Ground-state bootstrap of coupled anharmonic modes

On the whole of ℝ², with ħ = 1, H = ½(p_x² + p_y²) + V and
  V = x² + x⁴ − 0.5y² + 0.5y⁴ − 0.1x²y + 0.5xy − 0.5y³.
Bound the ground energy E₀ on both sides.

Bounds, including derived ones, are rounded outwards (lower ones down, upper ones up). Widths, growth factors and percentages come from the printed numbers, and keep two significant digits.

The partial derivatives of V are
  V_x = 4x³ − 0.2xy + 2x + 0.5y
  V_y = 2y³ − 0.1x² − 1.5y² + 0.5x − y
Stationarity, ⟨[H, O]⟩ = 0, gives
  O = xp_x: ⟨p_x²⟩ = 4⟨x⁴⟩ − 0.2⟨x²y⟩ + 2⟨x²⟩ + 0.5⟨xy⟩
  O = yp_y: ⟨p_y²⟩ = 2⟨y⁴⟩ − 0.1⟨x²y⟩ − 1.5⟨y³⟩ + 0.5⟨xy⟩ − ⟨y²⟩
  O = p_x: 4⟨x³⟩ − 0.2⟨xy⟩ + 2⟨x⟩ + 0.5⟨y⟩ = 0
  O = p_y: 2⟨y³⟩ − 0.1⟨x²⟩ − 1.5⟨y²⟩ + 0.5⟨x⟩ − ⟨y⟩ = 0
So E₀ = ⟨ε⟩, with ε = 3x⁴ + 1.5y⁴ − 0.25x²y − 1.25y³ + 2x² + xy − y².

Every state has ⟨O†O⟩ ≥ 0, and the ground state also has ⟨O†[H, O]⟩ ≥ 0, as O cannot lower its energy. For O = ∂_x + W, with a polynomial W, these are ⟨P⟩ ≥ 0 and ⟨N⟩ ≥ 0, where
  P = xV_x + W² − W_x, N = ½V_xx − 2WV_x + 0.5|∇W|², and likewise in the other variables.

From below:
  O = ∂_x + 1.8x + 0.2y − 0.1x²: P₁ = 4.01x⁴ − 0.36x³ − 0.24x²y + 5.24x² + 1.22xy + 0.04y² + 0.2x − 1.8
  O = ∂_y − 0.4 + 0.2x + 0.4y − 0.1x² + 0.3y²: P₂ = 0.01x⁴ − 0.06x²y² + 2.09y⁴ − 0.04x³ − 0.18x²y + 0.12xy² − 1.26y³ + 0.12x² + 0.66xy − 1.08y² − 0.16x − 0.92y − 0.24
  ε − 0.5P₁ − 0.5P₂ = 0.99x⁴ + 0.03x²y² + 0.455y⁴ + 0.2x³ − 0.04x²y − 0.06xy² − 0.62y³ − 0.68x² + 0.06xy − 0.48y² − 0.02x + 0.46y + 1.02
This equals 0.59 + vᵀGv, where the positive pivots of G's Gaussian elimination show that it is a sum of squares:
  v = (y², x², y, x, 1), G = [0.455, 0.015, −0.31, −0.03, −0.355; 0.015, 0.99, −0.02, 0.1, −0.36; −0.31, −0.02, 0.23, 0.03, 0.23; −0.03, 0.1, 0.03, 0.04, −0.01; −0.355, −0.36, 0.23, −0.01, 0.43], pivots ≈ 0.46, 0.99, 0.019, 0.022, 0.013
Hence E₀ ≥ 0.59.

From above:
  O = ∂_x + 2.6x: N₃ = −20.8x⁴ + 1.04x²y − 4.4x² − 2.6xy − 0.1y + 4.38
  O = ∂_y + 2y: N₄ = −8y⁴ + 0.4x²y + 6y³ − 2xy + 7y² − 1.5y + 1.5
  −ε − 0.21N₃ − 0.21N₄ + 0.03V_x − 0.23V_y = 1.368x⁴ + 0.18y⁴ + 0.12x³ − 0.0524x²y − 0.47y³ − 1.053x² − 0.04xy − 0.125y² − 0.055x + 0.581y − 1.2348
This equals −1.78 + vᵀGv:
  v = (y², x², y, x, 1), G = [0.18, 0, −0.235, 0, −0.22; 0, 1.368, −0.0262, 0.06, −0.56; −0.235, −0.0262, 0.315, −0.02, 0.2905; 0, 0.06, −0.02, 0.067, −0.0275; −0.22, −0.56, 0.2905, −0.0275, 0.5452], pivots ≈ 0.18, 1.4, 0.0077, 0.018, 0.015
Hence E₀ ≤ 1.78.

Give weight 1 to x and y and weight 2 to each momentum. Both conditions, for all O up to a total weight, and stationarity, for products of two such O, form a semidefinite program in the moments. Its least and greatest ⟨H⟩ bound E₀, and its duals are checked exactly. The width between the bounds is relative to the zero-point energy, E₀ − min V ≈ 1.69.

constraints | free moments | lower | upper | width | seconds
⟨V⟩ with position moments only | 14 | −0.6406 | none | — | 0.01
weight 2, without ⟨O†[H, O]⟩ ≥ 0 | 11 | 0.63 | none | — | 0.03
weight 2 (8 operators) | 17 | 0.63 | 1.60 | 0.57 | 0.03
weight 3 (16 operators) | 35 | 1.037 | 1.122 | 0.050 | 0.1
weight 4 (30 operators) | 52 | 1.049374 | 1.0533 | 0.0023 | 0.5
weight 5 (50 operators) | 85 | 1.04946042 | 1.049474 | 8.0×10⁻⁶ | 3
weight 6 (80 operators) | 115 | 1.04946088 | 1.04946096 | 4.7×10⁻⁸ | 11

Trial states give E₀ ≤ 1.0582 (Hartree product) and E₀ ≤ 1.04946090 (44 oscillator states a variable). The bootstrap's upper bound passes the first at weight 4.

With constraints left out at weight 4, each bound's distance from the opposite end of the best interval, [1.04946088, 1.04946090], grows by the factor in brackets:

restriction | lower | upper
momenta appear in no product | 1.030 (×220) | 1.58 (×140)
no O above weight 2 mixes variables | 1.04921 (×2.9) | 1.0545 (×1.3)
⟨O†O⟩ only without momenta | 0.68 (×4300) | 1.23 (×47)
⟨O†O⟩ only to weight 3 | 1.0436 (×67) | 1.095 (×12)
no O of weight 4 acts on y | 1.038 (×130) | 1.111 (×16)

The same constraints bound other means. The further columns are uncertified.

mean of | certified at weight 4 | a loose optimum at weight 2, without ⟨O†[H, O]⟩ ≥ 0 | Hartree product state
x | [−0.0685, −0.0672] | −0.035 | −0.067
y | [0.593, 0.605] | 0.34 | 0.60
x² | [0.24236, 0.24266] | 0.30 | 0.24
y² | [0.8085, 0.8149] | 0.98 | 0.81
xy | [−0.07492, −0.07397] | −0.12 | −0.040
x⁴ | [0.16365, 0.16394] | 0.091 | 0.16
p_x² | [1.07281, 1.07321] | 0.88 | 1.07

The covariance of x and y is in [−0.0351, −0.0325], so they are anticorrelated. The variance of y is at least 0.442, so the dipole sum rule makes its polarizability at least 4 × 0.442² ≥ 0.781. A Gaussian with variances 0.23 and 0.4, centred at (−0.06, 0.55), gives E₀ ≤ 1.1083, above the best upper bound by 3.5% of the zero-point energy.